OH⁷⁺ at a bond length of 0.16: a lower bound from the local energy of a Jastrow function, built term by term from a shortlist

Two electrons move around these fixed nuclei, with positions (x, y, z) in bohr:
  1: charge 8 at (0, 0, 0)
  2: charge 1 at (0, 0, 0.16)
E is the ground-state energy. In atomic units, without the constant repulsion between the nuclei, H = −∇²/2 + V, where ∇ acts on the coordinates of both electrons, u is the distance between them, and V is 1/u plus the sum over electrons and nuclei of −(charge)/(distance). Write Δ for ∇².
A variational calculation with many Gaussians gives −69.544, a little above E (computed). The task is to prove a lower bound without a basis set.

Terms that are alike share a coefficient, and are written as sums:
  Σ is over all the nuclei
  Σ_A is over nucleus 1
  Σ_B is over nucleus 2
  Σ_K is over the pair (1, 2), 0.16 apart
Inside a sum, a is an electron's distance from the first nucleus and b from the second. So |∇a| = 1 and Δa = 2/a, and c = ∇a·∇b is the cosine of the angle between the directions to the two nuclei. Also r² = x² + y² + z². A term for one electron stands for its sum over both.
Terms for both electrons depend on u and, inside a sum, on the electrons' distances a₁ and a₂ from the nucleus, on Hylleraas's coordinates s = a₁ + a₂ and t = a₁ − a₂, and on the scalar product h of their positions measured from it. In those terms p = a₁a₂, and c is instead h/p, the cosine of the angle between the electrons. Then
  |∇s|² = 2, |∇t|² = 2, |∇u|² = 2, |∇h|² = (s² + t²)/2, ∇s·∇t = 0, ∇s·∇u = s(1 − c)/u, ∇s·∇h = sc, ∇t·∇u = t(1 + c)/u, ∇t·∇h = −tc, ∇u·∇h = −u, Δs = 2s/p, Δt = −2t/p, Δu = 4/u, Δh = 0.
They may also use g = Σ(1/(0.01 + a²)), v = z/√(0.03 + r²) and w = z/(0.03 + r²), with a subscript for the electron.

The local energy of φ = exp(−S) is
  W = Hφ/φ = V + ΔS/2 − |∇S|²/2.
For any state ψ, integration by parts gives ⟨ψ|H − W|ψ⟩ = ∫|∇ψ − ψ∇φ/φ|²/2 ≥ 0, so E ≥ inf W (Barta's inequality). Here S must be finite inside the region. It may have cusps, but no kink across a surface, which would add a delta function to W. W is concave in the coefficients of S, so optimizing them is a convex problem with one constraint for each configuration, and only a few constraints are active. Adding a multiple of f to S changes W at the rate Δf/2 − ∇S·∇f. It can raise the best bound by at most its coefficient times the sum of these rates, weighted by the active constraints' Lagrange multipliers. Limits are for ε → 0⁺. Where W diverges, the constraint is that its leading coefficient is not negative, and the rates are those of that coefficient. The rates use the printed coefficients. Multipliers and optimized values are only computed. The multipliers add up to 1, apart from those where W diverges, and negligible ones are left out. “Proved” means that W ≥ the bound was verified for all configurations by interval arithmetic on boxes, with 1/r as a coordinate far away, and with each pole bounded through its coefficient. In six dimensions that is costly, so only the last S is proved. To keep it affordable, the optimization holds the coefficient of each pole at a nucleus above 0.096, and that of 1/u above 0.15. The proved bound is rounded down, and the gaps and the final percentage come from the printed energies.

Start with S = α Σ_A(a) + β Σ_B(a), a product of orbitals on all the nuclei. W's poles at the nuclei must not be negative, so α ≥ 8 and β ≥ 1. But far away all the ∇a are parallel, so |∇S|² tends to at least 162, and the best bound is only −81. S needs each cusp only near its own nucleus.

The first new term comes from a scan of logarithms and reciprocals of sums over the nuclei, with constants sized from the charges and the variational calculation. Every candidate in turn is added, with all the coefficients roughly optimized, and one is picked by how much of the gap to the computed E it closes, with a penalty for its length. The other candidates shown are sampled afterwards, favouring those that gain, but leaving out any that beat it or nearly tie.

Round 1. About 60 candidates are tried for a term γf, including these:
  f = ln(Σ(1/(0.5 + a)⁴)), for which, with m for the sum, ∇m = Σ((−4/(0.5 + a)⁵)∇a), Δm = Σ(20/(0.5 + a)⁶ − 8/(a(0.5 + a)⁵)) and Δf = Δm/m − |∇m|²/m².
  f = 1/Σ(1/(0.3 + a)), for which, with m for the sum, ∇m = Σ((−1/(0.3 + a)²)∇a), Δm = Σ(2/(0.3 + a)³ − 2/(a(0.3 + a)²)) and Δf = 2|∇m|²/m³ − Δm/m².
  f = ln(Σ(exp(−6a))), for which, with m for the sum, ∇m = Σ((−6 exp(−6a))∇a), Δm = Σ((36 − 12/a) exp(−6a)) and Δf = Δm/m − |∇m|²/m².
  f = ln(Σ(1/(0.1 + a²))), for which, with m for the sum, ∇m = Σ((−2a/(0.1 + a²)²)∇a), Δm = Σ(8a²/(0.1 + a²)³ − 6/(0.1 + a²)²) and Δf = Δm/m − |∇m|²/m².
  f = ln(1.5 Σ_A(exp(−8a)) + Σ_B(exp(−8a))).
With all the coefficients optimized again:
  f | best γ | bound
  ln(Σ(1/(0.5 + a)⁴)) | −0.23 | −73.8
  1/Σ(1/(0.3 + a)) | 3.4 | −73.7
  ln(Σ(exp(−6a))) | −0.27 | −74.0
  ln(Σ(1/(0.1 + a²))) | no gain (meaning under about 1% of what is left to gain)
  ln(1.5 Σ_A(exp(−8a)) + Σ_B(exp(−8a))) | −0.17 | −73.8
Keep 1/Σ(1/(0.3 + a)), so that S = α Σ_A(a) + β Σ_B(a) + γ/Σ(1/(0.3 + a)).
Refined further, the optimum has γ ≈ 3.45, β ≈ −0.166 and α ≈ 6.87, and before rounding gives inf W ≈ −73.7 (computed), which leaves a gap of 4.2 to the computed E.
At the optimum, the active constraints are:
  (1) electron 1 at (0.053, 0.023, 0.019), 0.061 from nucleus 1; electron 2 at (0.99/ε, 0, −0.13/ε), far away: multiplier 1
  (2) electron 1 at (ε, 0, 0.16), on nucleus 2; electron 2 at (1/ε, 0, 0.3/ε), far away: εW → β + 0.366γ − 1 (to three digits), multiplier 3.1

Later terms often gain nothing until others are there, so a larger search, which is not shown, first makes a shortlist. From about 240 simple terms, sized in the same way, it adds many to S, picking each to reduce the mean square of W's shortfall below a goal near the computed E. It then drops the least useful of them until 10 are left, and repeats the adding and dropping twice more.
The later rounds go back to the S of round 1, and only decide in what order to add these terms, and when to stop. Each optimizes roughly with every unused one, then fully with the three that look best, and keeps the best of those. Their pairs are tried too, and the best pair is kept instead if it does clearly better and none of the three gains much alone. Only then are the pairs shown, without near-ties. A few other terms are drawn at random for comparison. They are never kept, and are left out if they nearly tie with the best of the three, or beat it.

Round 2. The shortlist has 10 candidates for a term δf, and these look best:
  f = Σ_A(t²/(0.1 + s)), Δf = Σ_A(4/(0.1 + s) − 4t²/(p(0.1 + s)) − 2st²/(p(0.1 + s)²) + 4t²/(0.1 + s)³).
  f = Σ_A(t²/(0.2 + u)), Δf = Σ_A(4/(0.2 + u) − 4t²/(p(0.2 + u)) − 4t²(2 + c)/(u(0.2 + u)²) + 4t²/(0.2 + u)³).
  f = Σ_A(ln(0.5 + a)), Δf = Σ_A(2/(a(0.5 + a)) − 1/(0.5 + a)²).
Others, for comparison:
  f = Σ(t²/(0.3 + s)²), Δf = Σ(4/(0.3 + s)² − 4t²/(p(0.3 + s)²) − 4st²/(p(0.3 + s)³) + 12t²/(0.3 + s)⁴).
  f = Σ_B(u/(0.5 + s)²), Δf = Σ_B(4/(u(0.5 + s)²) − 4s(1 − c)/(u(0.5 + s)³) − 4su/(p(0.5 + s)³) + 12u/(0.5 + s)⁴).
  f = (g₁ − g₂)²/(0.5 + u).
With all the coefficients optimized again:
  f | rates at (1), (2) | weighted sum | best δ | bound
  Σ_A(t²/(0.1 + s)) | −34, 0 | −34 | −0.084 | −72.4
  Σ_A(t²/(0.2 + u)) | −32, 0 | −32 | −0.090 | −72.7
  Σ_A(ln(0.5 + a)) | 14, 0 | 14 | 0.30 | −72.6
  Σ(t²/(0.3 + s)²) | 0, 0 | 0 | no gain
  Σ_B(u/(0.5 + s)²) | 0, 0 | 0 | no gain
  (g₁ − g₂)²/(0.5 + u) | 0, 0 | 0 | no gain
Keep Σ_A(t²/(0.1 + s)), so that S = α Σ_A(a) + β Σ_B(a) + γ/Σ(1/(0.3 + a)) + δ Σ_A(t²/(0.1 + s)).
Refined further, the optimum has δ ≈ −0.0854, γ ≈ 3.99, β ≈ −0.318 and α ≈ 6.63, and before rounding gives inf W ≈ −72.38 (computed), which leaves a gap of 2.8.
At the optimum, the active constraints are:
  (1) electron 1 at (−0.056, 0, 0.042), 0.070 from nucleus 1; electron 2 at (0.188, 0, −0.123), 0.22 from nucleus 1; u ≈ 0.29: multiplier 0.53
  (2) electron 1 at (0, 0, 0.27), 0.11 from nucleus 2; electron 2 at (0, 0, −0.15), 0.15 from nucleus 1; u ≈ 0.42: multiplier 0.47
  (3) electron 1 at (ε², 0, 0), on nucleus 1; electron 2 at (0.5ε, 0, −0.9ε), on nucleus 1; u → 0: ε²W → α + 0.366γ − 8 (to three digits), multiplier 1.5

Round 3. The shortlist has nine candidates for a term ηf, and these look best:
  f = Σ_B(u²/(0.5 + s + u)²), Δf = Σ_B(12/(0.5 + s + u)² − 8s(1 − c)/(0.5 + s + u)³ − 24u/(0.5 + s + u)³ − 4su²/(p(0.5 + s + u)³) + 12su(1 − c)/(0.5 + s + u)⁴ + 24u²/(0.5 + s + u)⁴).
  f = ln(10 Σ_A(exp(−15a)) + Σ_B(exp(−15a))).
  f = Σ(ln(0.5 + s + u)), Δf = Σ(4/(u(0.5 + s + u)) + 2s/(p(0.5 + s + u)) − 4/(0.5 + s + u)² − 2s(1 − c)/(u(0.5 + s + u)²)).
Others, for comparison:
  f = z/(1/200 + r²)², Δf = 24r²z/(1/200 + r²)⁴ − 20z/(1/200 + r²)³.
  f = Σ(1/((0.03 + a₁²)(0.03 + a₂²))).
With all the coefficients optimized again:
  f | rates at (1), (2), (3) | weighted sum | best η | bound
  Σ_B(u²/(0.5 + s + u)²) | −2.7, −3.6, 0 | −3.1 | −0.37 | −72.07
  ln(10 Σ_A(exp(−15a)) + Σ_B(exp(−15a))) | −32, 53, −15 | −15 | −0.024 | −72.19
  Σ(ln(0.5 + s + u)) | −15, −30, 2.0 | −19 | −0.0064 | −72.35
  z/(1/200 + r²)² | −130000, −19000, 0 | −78000 | −0.0000014 | −72.33
  Σ(1/((0.03 + a₁²)(0.03 + a₂²))) | 140, 20000, 0 | 9500 | no gain
Keep Σ_B(u²/(0.5 + s + u)²), so that S = α Σ_A(a) + β Σ_B(a) + γ/Σ(1/(0.3 + a)) + δ Σ_A(t²/(0.1 + s)) + η Σ_B(u²/(0.5 + s + u)²).
Refined further, the optimum has η ≈ −0.359, δ ≈ −0.096, γ ≈ 4.23, β ≈ −0.363 and α ≈ 6.54, and before rounding gives inf W ≈ −72.07 (computed), which leaves a gap of 2.5.
At the optimum, the active constraints are:
  (1) electron 1 at (0, 0, 0.29), 0.13 from nucleus 2; electron 2 at (0.4/ε, 0, 0.9/ε), far away: multiplier 0.44
  (2) electron 1 at (0.046, 0, 0.042), 0.062 from nucleus 1; electron 2 at (0.108, 0, 0.367), 0.23 from nucleus 2; u ≈ 0.33: multiplier 0.38
  (3) electron 1 at (−0.076, 0, 0.021), 0.079 from nucleus 1; electron 2 at (0.076, 0, 0.021), 0.079 from nucleus 1; u ≈ 0.15: multiplier 0.18
  (4) electron 1 at (ε², 0, 0), on nucleus 1; electron 2 at (0.5ε, 0, −0.9ε), on nucleus 1; u → 0: ε²W → α + 0.366γ − 8 (to three digits), multiplier 3.1

Round 4. The shortlist has eight candidates for a term ζf, and these look best:
  f = Σ_A(ln(0.5 + a)).
  f = ln(10 Σ_A(exp(−15a)) + Σ_B(exp(−15a))).
  f = ln(Σ(1/(0.1 + a²))).
Others, for comparison:
  f = (g₁ + g₂)/(0.2 + u).
  f = Σ_A(1/((0.1 + a₁²)(0.1 + a₂²))).
With all the coefficients optimized again:
  f | rates at (1), (2), (3), (4) | weighted sum | best ζ | bound
  Σ_A(ln(0.5 + a)) | −7.4, 6.2, 14, 2.0 | 7.8 | 0.11 | −71.63
  ln(10 Σ_A(exp(−15a)) + Σ_B(exp(−15a))) | 167, −42.7, −135, −14.9 | −13 | −0.029 | −71.85
  ln(Σ(1/(0.1 + a²))) | 3.8, −9.7, −29, 0 | −7.2 | −0.046 | −71.86
  (g₁ + g₂)/(0.2 + u) | 0, −9940, 20400, 0 | −110 | no gain
  Σ_A(1/((0.1 + a₁²)(0.1 + a₂²))) | 0, 180, −2600, 0 | −400 | −0.00059 | −71.96
Keep Σ_A(ln(0.5 + a)), so that S = α Σ_A(a) + β Σ_B(a) + γ/Σ(1/(0.3 + a)) + δ Σ_A(t²/(0.1 + s)) + η Σ_B(u²/(0.5 + s + u)²) + ζ Σ_A(ln(0.5 + a)).
Refined further, the optimum has ζ ≈ 0.111, η ≈ −0.387, δ ≈ −0.0865, γ ≈ 3.54, β ≈ −0.2 and α ≈ 6.58, and before rounding gives inf W ≈ −71.63 (computed), which leaves a gap of 2.1.
At the optimum, the active constraints are:
  (1) electron 1 at (0.1, 0, −0.01), 0.10 from nucleus 1; electron 2 at (−0.1, 0, −0.01), 0.10 from nucleus 1; u ≈ 0.20: multiplier 0.44
  (2) electron 1 at (0.09, 0, 0), 0.090 from nucleus 1; electron 2 at (0.54, 0, −0.08), 0.55 from nucleus 1; u ≈ 0.46: multiplier 0.38
  (3) electron 1 at (0.077, 0, 0.02), 0.080 from nucleus 1; electron 2 at (0.068, 0.001, 0.322), 0.18 from nucleus 2; u ≈ 0.30: multiplier 0.16
  (4) electron 1 at (0, 0, 0.24), 0.080 from nucleus 2; electron 2 at (0, 0, 0.97), 0.81 from nucleus 2; u ≈ 0.73: multiplier 0.02
  (5) electron 1 at (ε, 0, 0.16), on nucleus 2; electron 2 at (1/ε, 0, −0.2/ε), far away: εW → β + 0.366γ − 1 (to three digits), multiplier 1.9
  (6) electron 1 at (ε², 0, 0), on nucleus 1; electron 2 at (0.5ε, 0, −0.9ε), on nucleus 1; u → 0: ε²W → α + 0.366γ + 2ζ − 8 (to three digits), multiplier 0.027

Round 5. The shortlist has seven candidates for a term κf, and these look best:
  f = Σ(ln(0.5 + s + u)).
  f = Σ_A(t²/(0.2 + u)).
  f = ln(10 Σ_A(exp(−15a)) + Σ_B(exp(−15a))).
Another, for comparison:
  f = Σ_B(1/(0.005 + a²)), Δf = Σ_B(8a²/(0.005 + a²)³ − 6/(0.005 + a²)²).
With all the coefficients optimized again:
  f | rates at (1), (2), (3), (4), (5), (6) | weighted sum | best κ | bound
  Σ(ln(0.5 + s + u)) | −15, −1.3, −3.8, −4.1, 0, 2.0 | −7.7 | −0.13 | −71.35
  Σ_A(t²/(0.2 + u)) | 5, −14, −6.9, −6.1, 0, 0 | −4.3 | −0.15 | −71.40
  ln(10 Σ_A(exp(−15a)) + Σ_B(exp(−15a))) | −51, 56, −4.7, 110, −7.9, −15 | −15 | −0.031 | −71.28
  Σ_B(1/(0.005 + a²)) | 2700, 1500, 3700, 4800, 0, 0 | 2400 | 0.000037 | −71.57
Keep ln(10 Σ_A(exp(−15a)) + Σ_B(exp(−15a))), so that S = α Σ_A(a) + β Σ_B(a) + γ/Σ(1/(0.3 + a)) + δ Σ_A(t²/(0.1 + s)) + η Σ_B(u²/(0.5 + s + u)²) + ζ Σ_A(ln(0.5 + a)) + κ ln(10 Σ_A(exp(−15a)) + Σ_B(exp(−15a))).
Refined further, the optimum has κ ≈ −0.0313, ζ ≈ 0.212, η ≈ −0.397, δ ≈ −0.0665, γ ≈ 2.34, β ≈ −0.00764 and α ≈ 6.35, and before rounding gives inf W ≈ −71.29 (computed), which leaves a gap of 1.7.
At the optimum, the active constraints are:
  (1) electron 1 at (0.084, 0, 0.022), 0.087 from nucleus 1; electron 2 at (0.303, 0, 0.264), 0.32 from nucleus 2; u ≈ 0.33: multiplier 0.55
  (2) electron 1 at (−0.04, 0, −0.12), 0.13 from nucleus 1; electron 2 at (0.11, 0, 0.08), 0.14 from nuclei 1 and 2; u ≈ 0.25: multiplier 0.45
  (3) electron 1 at (ε, 0, 0.16), on nucleus 2; electron 2 at (1/ε, 0, −0.2/ε), far away: εW → β + 0.366γ − 7.87κ − 1 (to three digits), multiplier 0.68
  (4) electron 1 at (ε², 0, 0), on nucleus 1; electron 2 at (0.5ε, 0, −0.9ε), on nucleus 1; u → 0: ε²W → α + 0.366γ + 2ζ − 14.9κ − 8 (to three digits), multiplier 1.5

Round 6. The shortlist has six candidates for a term νf, and these look best:
  f = ln(Σ(1/(0.1 + a²))).
  f = Σ_A(t²/(0.2 + u)).
  f = Σ(ln(0.5 + s + u)).
Others, for comparison:
  f = v₁v₂.
  f = (w₁ − w₂)²/(0.2 + u).
  f = Σ(t²u/(0.3 + s)²), Δf = Σ(4t²(2 + c)/(u(0.3 + s)²) + 4u/(0.3 + s)² − 4t²u/(p(0.3 + s)²) + 4st²(c − 1)/(u(0.3 + s)³) − 4st²u/(p(0.3 + s)³) + 12t²u/(0.3 + s)⁴).
With all the coefficients optimized again:
  f | rates at (1), (2), (3), (4) | weighted sum | best ν | bound
  ln(Σ(1/(0.1 + a²))) | 3.4, −7.1, 0, 0 | −1.3 | −0.059 | −71.23
  Σ_A(t²/(0.2 + u)) | −11, 4.4, 0, 0 | −4.1 | −0.12 | −70.94
  Σ(ln(0.5 + s + u)) | 1.8, −20, 0, 2.0 | −5.0 | −0.11 | −71.04
  v₁v₂ | −8.4, 31, 0, 0 | 9.3 | 0.0025 | −71.27
  (w₁ − w₂)²/(0.2 + u) | 1500, −5900, 0, 0 | −1800 | −0.000049 | −71.25
  Σ(t²u/(0.3 + s)²) | 1.8, 1.5, −4.0, 0 | −1.1 | no gain
Keep Σ_A(t²/(0.2 + u)), so that S = α Σ_A(a) + β Σ_B(a) + γ/Σ(1/(0.3 + a)) + δ Σ_A(t²/(0.1 + s)) + η Σ_B(u²/(0.5 + s + u)²) + ζ Σ_A(ln(0.5 + a)) + κ ln(10 Σ_A(exp(−15a)) + Σ_B(exp(−15a))) + ν Σ_A(t²/(0.2 + u)).
Refined further, the optimum has ν ≈ −0.126, κ ≈ −0.0322, ζ ≈ 0.173, η ≈ −0.542, δ ≈ 0.0602, γ ≈ 2.41, β ≈ −0.0391 and α ≈ 6.39, and before rounding gives inf W ≈ −70.94 (computed), which leaves a gap of 1.4.
At the optimum, the active constraints are:
  (1) electron 1 at (0.081, 0, −0.027), 0.085 from nucleus 1; electron 2 at (0.141, 0, 0.195), 0.15 from nucleus 2; u ≈ 0.23: multiplier 0.38
  (2) electron 1 at (0.083, 0, 0.032), 0.089 from nucleus 1; electron 2 at (0.039, 0.001, −0.217), 0.22 from nucleus 1; u ≈ 0.25: multiplier 0.32
  (3) electron 1 at (0.11, 0, 0.13), 0.11 from nucleus 2; electron 2 at (0.08, 0, −0.08), 0.11 from nucleus 1; u ≈ 0.21: multiplier 0.22
  (4) electron 1 at (−0.07, 0, 0.06), 0.092 from nucleus 1; electron 2 at (0.8/ε, 0, −0.6/ε), far away: multiplier 0.08
  (5) electron 1 at (ε, 0, 0.16), on nucleus 2; electron 2 at (0.3/ε, 0, −0.9/ε), far away: εW → β + 0.366γ − 7.87κ − 1 (to three digits), multiplier 0.18
  (6) electron 1 at (ε², 0, 0), on nucleus 1; electron 2 at (ε² − 0.0006, 0, 0.001), 0.0012 from nucleus 1; u ≈ 0.0012: ε²W → α + 0.366γ − 0.0232δ + 2ζ − 14.9κ − 0.0116ν − 8 (to three digits), multiplier 0.94

Round 7. The shortlist has five candidates for a term τf, and these look best:
  f = ln(Σ(1/(0.1 + a²))).
  f = Σ_B(ln(0.5 + s)), Δf = Σ_B(2s/(p(0.5 + s)) − 2/(0.5 + s)²).
  f = Σ(ln(0.5 + s + u)).
Another, for comparison:
  f = Σ_B(t²/(0.1 + s)³), Δf = Σ_B(4/(0.1 + s)³ − 4t²/(p(0.1 + s)³) − 6st²/(p(0.1 + s)⁴) + 24t²/(0.1 + s)⁵).
With all the coefficients optimized again:
  f | rates at (1), (2), (3), (4), (5), (6) | weighted sum | best τ | bound
  ln(Σ(1/(0.1 + a²))) | −6.3, −1.5, −8.3, −17, 0, 0 | −6.1 | −0.010 | −70.91
  Σ_B(ln(0.5 + s)) | −1.8, −2.1, 0.19, 0, 0, 0 | −1.3 | no gain
  Σ(ln(0.5 + s + u)) | −4.6, −11, −9.3, 0, 0, 2.0 | −5.4 | −0.13 | −70.51
  Σ_B(t²/(0.1 + s)³) | 23, −2.5, 5.9, 0, 0, 0 | 9.2 | no gain
Keep Σ(ln(0.5 + s + u)), so that S = α Σ_A(a) + β Σ_B(a) + γ/Σ(1/(0.3 + a)) + δ Σ_A(t²/(0.1 + s)) + η Σ_B(u²/(0.5 + s + u)²) + ζ Σ_A(ln(0.5 + a)) + κ ln(10 Σ_A(exp(−15a)) + Σ_B(exp(−15a))) + ν Σ_A(t²/(0.2 + u)) + τ Σ(ln(0.5 + s + u)).
Refined further, the optimum has τ ≈ −0.13, ν ≈ −0.191, κ ≈ −0.0409, ζ ≈ 0.527, η ≈ 0.172, δ ≈ 0.157, γ ≈ 2.54, β ≈ 0.104 and α ≈ 5.77, and before rounding gives inf W ≈ −70.51 (computed), which leaves a gap of 0.97.
At the optimum, the active constraints are:
  (1) electron 1 at (0.094, 0, −0.023), 0.097 from nucleus 1; electron 2 at (−0.074, 0, −0.256), 0.27 from nucleus 1; u ≈ 0.29: multiplier 0.66
  (2) electron 1 at (0.089, 0, 0.086), 0.12 from nuclei 1 and 2; electron 2 at (−0.106, 0, 0.112), 0.12 from nucleus 2; u ≈ 0.20: multiplier 0.21
  (3) electron 1 at (0.022, 0, 0.043), 0.048 from nucleus 1; electron 2 at (0.072, 0, 0.122), 0.081 from nucleus 2; u ≈ 0.093: multiplier 0.07
  (4) electron 1 at (0, 0, −0.095), 0.095 from nucleus 1; electron 2 at (0, 0, 1/ε), far away: multiplier 0.06
  (5) electron 1 at (ε, 0, 0), on nucleus 1; electron 2 at (0.01, 0, 0.03), 0.032 from nucleus 1; u ≈ 0.032: εW → α + 0.366γ − 0.538δ + 2ζ − 14.9κ − 0.273ν + 1.78τ − 8 (to three digits), multiplier 1.1
  (6) electron 1 at (ε², 0, 0.16), on nucleus 2; electron 2 at (0.9ε, 0, 0.16 − 0.5ε), on nucleus 2; u → 0: ε²W → β + 0.366γ − 7.87κ + 2τ − 1 (to three digits), multiplier 0.68

Round 8. The shortlist has four candidates for a term ξf, and these look best:
  f = Σ(ln(0.1 + s + u)), Δf = Σ(4/(u(0.1 + s + u)) + 2s/(p(0.1 + s + u)) − 4/(0.1 + s + u)² − 2s(1 − c)/(u(0.1 + s + u)²)).
  f = Σ_K(1/(0.005 + ab)), Δf = Σ_K(−2a/(b(0.005 + ab)²) − 2b/(a(0.005 + ab)²) − 2c/(0.005 + ab)² + 2a²/(0.005 + ab)³ + 2b²/(0.005 + ab)³ + 4abc/(0.005 + ab)³).
  f = Σ_B(ln(0.5 + s)).
Others, for comparison:
  f = Σ_B(u²/(0.1 + s + u)²), Δf = Σ_B(12/(0.1 + s + u)² − 8s(1 − c)/(0.1 + s + u)³ − 24u/(0.1 + s + u)³ − 4su²/(p(0.1 + s + u)³) + 12su(1 − c)/(0.1 + s + u)⁴ + 24u²/(0.1 + s + u)⁴).
  f = Σ_B(ln(0.5 + a)), Δf = Σ_B(2/(a(0.5 + a)) − 1/(0.5 + a)²).
With all the coefficients optimized again:
  f | rates at (1), (2), (3), (4), (5), (6) | weighted sum | best ξ | bound
  Σ(ln(0.1 + s + u)) | −25, −4.6, 180, 0, 6.1, 10 | 8.6 | 0.0081 | −70.48
  Σ_K(1/(0.005 + ab)) | 3900, 3600, −6300, 3800, −6400, −6400 | −8300 | −0.0000057 | −70.48
  Σ_B(ln(0.5 + s)) | −6.6, 16, 34, 0, 0, 2.0 | 2.7 | 0.053 | −70.43
  Σ_B(u²/(0.1 + s + u)²) | 0.15, −9.4, 15, 0, 0, 0 | −0.83 | −0.017 | −70.50
  Σ_B(ln(0.5 + a)) | −9.0, 18, 40, −7.3, 0, 2.0 | 1.6 | 0.031 | −70.47
Some pairs, as ξf + θg:
  f | g | best ξ, θ | bound
  Σ_B(ln(0.5 + s)) | Σ_K(1/(0.005 + ab)) | 0.082, −0.0000062 | −70.42
  Σ(ln(0.1 + s + u)) | Σ_K(1/(0.005 + ab)) | 0.0056, −0.0000028 | −70.47
  Σ_B(ln(0.5 + s)) | Σ(ln(0.1 + s + u)) | 0.074, 0.011 | −70.40
Keep Σ_B(ln(0.5 + s)) and Σ(ln(0.1 + s + u)), so that S = α Σ_A(a) + β Σ_B(a) + γ/Σ(1/(0.3 + a)) + δ Σ_A(t²/(0.1 + s)) + η Σ_B(u²/(0.5 + s + u)²) + ζ Σ_A(ln(0.5 + a)) + κ ln(10 Σ_A(exp(−15a)) + Σ_B(exp(−15a))) + ν Σ_A(t²/(0.2 + u)) + τ Σ(ln(0.5 + s + u)) + ξ Σ_B(ln(0.5 + s)) + θ Σ(ln(0.1 + s + u)).
Refined further, the optimum has θ ≈ 0.0117, ξ ≈ 0.0797, τ ≈ −0.17, ν ≈ −0.21, κ ≈ −0.0343, ζ ≈ 0.468, η ≈ 0.256, δ ≈ 0.147, γ ≈ 2.65, β ≈ 0.0286 and α ≈ 5.93, and before rounding gives inf W ≈ −70.4 (computed), which leaves a gap of 0.86.
At the optimum, the active constraints with the largest multipliers, apart from those where W diverges, are:
  (1) electron 1 at (0.031, 0.09, −0.009), 0.096 from nucleus 1; electron 2 at (0.149, 0, 0.165), 0.15 from nucleus 2; u ≈ 0.23: multiplier 0.73
  (2) electron 1 at (0.1, 0, −0.02), 0.10 from nucleus 1; electron 2 at (−0.02, 0, 0.33), 0.17 from nucleus 2; u ≈ 0.37: multiplier 0.08
  (3) electron 1 at (0, 0, −0.11), 0.11 from nucleus 1; electron 2 at (0, 0, 1/ε), far away: multiplier 0.07
  (4) electron 1 at (0.094, 0, −0.004), 0.094 from nucleus 1; electron 2 at (0.036, 0, −0.195), 0.20 from nucleus 1; u ≈ 0.20: multiplier 0.06

Round 9. The shortlist has two candidates for a term ωf:
  f = ln(Σ(1/(0.1 + a²))).
  f = Σ_K(1/(0.005 + ab)).
Another, for comparison:
  f = Σ_B(t²/(0.2 + u)), Δf = Σ_B(4/(0.2 + u) − 4t²/(p(0.2 + u)) − 4t²(2 + c)/(u(0.2 + u)²) + 4t²/(0.2 + u)³).
With all the coefficients optimized again:
  f | best ω | bound
  ln(Σ(1/(0.1 + a²))) | −0.071 | −70.13
  Σ_K(1/(0.005 + ab)) | no gain
  Σ_B(t²/(0.2 + u)) | 0.015 | −70.35
Keep ln(Σ(1/(0.1 + a²))), so that S = α Σ_A(a) + β Σ_B(a) + γ/Σ(1/(0.3 + a)) + δ Σ_A(t²/(0.1 + s)) + η Σ_B(u²/(0.5 + s + u)²) + ζ Σ_A(ln(0.5 + a)) + κ ln(10 Σ_A(exp(−15a)) + Σ_B(exp(−15a))) + ν Σ_A(t²/(0.2 + u)) + τ Σ(ln(0.5 + s + u)) + ξ Σ_B(ln(0.5 + s)) + θ Σ(ln(0.1 + s + u)) + ω ln(Σ(1/(0.1 + a²))).
Refined further, the optimum has ω ≈ −0.0721, θ ≈ 0.0565, ξ ≈ 0.102, τ ≈ −0.252, ν ≈ −0.193, κ ≈ −0.0352, ζ ≈ 0.327, η ≈ 0.316, δ ≈ 0.0552, γ ≈ 2.6, β ≈ −0.0686 and α ≈ 6.08, and before rounding gives inf W ≈ −70.13 (computed), which leaves a gap of 0.59.
At the optimum, the active constraints with the largest multipliers, apart from those where W diverges, are:
  (1) electron 1 at (0.074, 0.001, 0.023), 0.077 from nucleus 1; electron 2 at (0.129, 0, −0.119), 0.18 from nucleus 1; u ≈ 0.15: multiplier 0.4
  (2) electron 1 at (−0.08, 0, 0.1), 0.10 from nucleus 2; electron 2 at (0.21, 0, 0.16), 0.21 from nucleus 2; u ≈ 0.30: multiplier 0.29
  (3) electron 1 at (0.13, 0, −0.04), 0.14 from nucleus 1; electron 2 at (−0.01, 0, −0.27), 0.27 from nucleus 1; u ≈ 0.27: multiplier 0.22
  (4) electron 1 at (0.15, 0, −0.08), 0.17 from nucleus 1; electron 2 at (0.05, 0, 0.46), 0.30 from nucleus 2; u ≈ 0.55: multiplier 0.08

Round 10. The shortlist has one candidate for a term σf:
  f = Σ_K(1/(0.005 + ab)).
Others, for comparison:
  f = Σ_B(u²/(0.5 + s)³), Δf = Σ_B(12/(0.5 + s)³ − 12s(1 − c)/(0.5 + s)⁴ − 6su²/(p(0.5 + s)⁴) + 24u²/(0.5 + s)⁵).
  f = Σ(u³/(0.5 + s)³), Δf = Σ(24u/(0.5 + s)³ − 18su(1 − c)/(0.5 + s)⁴ − 6su³/(p(0.5 + s)⁴) + 24u³/(0.5 + s)⁵).
  f = Σ_A(t²/(0.1 + s + u)²), Δf = Σ_A(4/(0.1 + s + u)² − 4t²/(p(0.1 + s + u)²) − 8t²(2 + c)/(u(0.1 + s + u)³) − 4st²/(p(0.1 + s + u)³) + 12st²(1 − c)/(u(0.1 + s + u)⁴) + 24t²/(0.1 + s + u)⁴).
With all the coefficients optimized again:
  f | best σ | bound
  Σ_K(1/(0.005 + ab)) | −0.000015 | −70.01
  Σ_B(u²/(0.5 + s)³) | −0.064 | −70.10
  Σ(u³/(0.5 + s)³) | no gain
  Σ_A(t²/(0.1 + s + u)²) | −0.026 | −70.06
Keep Σ_K(1/(0.005 + ab)), so that S = α Σ_A(a) + β Σ_B(a) + γ/Σ(1/(0.3 + a)) + δ Σ_A(t²/(0.1 + s)) + η Σ_B(u²/(0.5 + s + u)²) + ζ Σ_A(ln(0.5 + a)) + κ ln(10 Σ_A(exp(−15a)) + Σ_B(exp(−15a))) + ν Σ_A(t²/(0.2 + u)) + τ Σ(ln(0.5 + s + u)) + ξ Σ_B(ln(0.5 + s)) + θ Σ(ln(0.1 + s + u)) + ω ln(Σ(1/(0.1 + a²))) + σ Σ_K(1/(0.005 + ab)).
Refined further, the optimum has σ ≈ −0.000015, ω ≈ −0.0877, θ ≈ 0.0622, ξ ≈ 0.0996, τ ≈ −0.268, ν ≈ −0.284, κ ≈ −0.0301, ζ ≈ 0.355, η ≈ 0.33, δ ≈ 0.17, γ ≈ 2.55, β ≈ −0.0728 and α ≈ 6.11, and before rounding gives inf W ≈ −70.01 (computed), which leaves a gap of 0.47.

With the coefficients rounded one at a time, optimizing the rest again, and with room left for the interval arithmetic,
  S = 6.095 Σ_A(a) − 0.073 Σ_B(a) + 2.53/Σ(1/(0.3 + a)) + 0.16 Σ_A(t²/(0.1 + s)) + 0.32 Σ_B(u²/(0.5 + s + u)²) + 0.36 Σ_A(ln(0.5 + a)) − 0.03 ln(10 Σ_A(exp(−15a)) + Σ_B(exp(−15a))) − 0.28 Σ_A(t²/(0.2 + u)) − 0.26 Σ(ln(0.5 + s + u)) + 0.1 Σ_B(ln(0.5 + s)) + 0.06 Σ(ln(0.1 + s + u)) − 0.09 ln(Σ(1/(0.1 + a²))) − 0.000015 Σ_K(1/(0.005 + ab))
is proved to give E ≥ −70.1. Less room was tried first, but a trial run of the proof failed or looked too costly. Without the electrons' repulsion the energy would be −74.60 (computed), so the bound recovers about 89% of what the repulsion adds.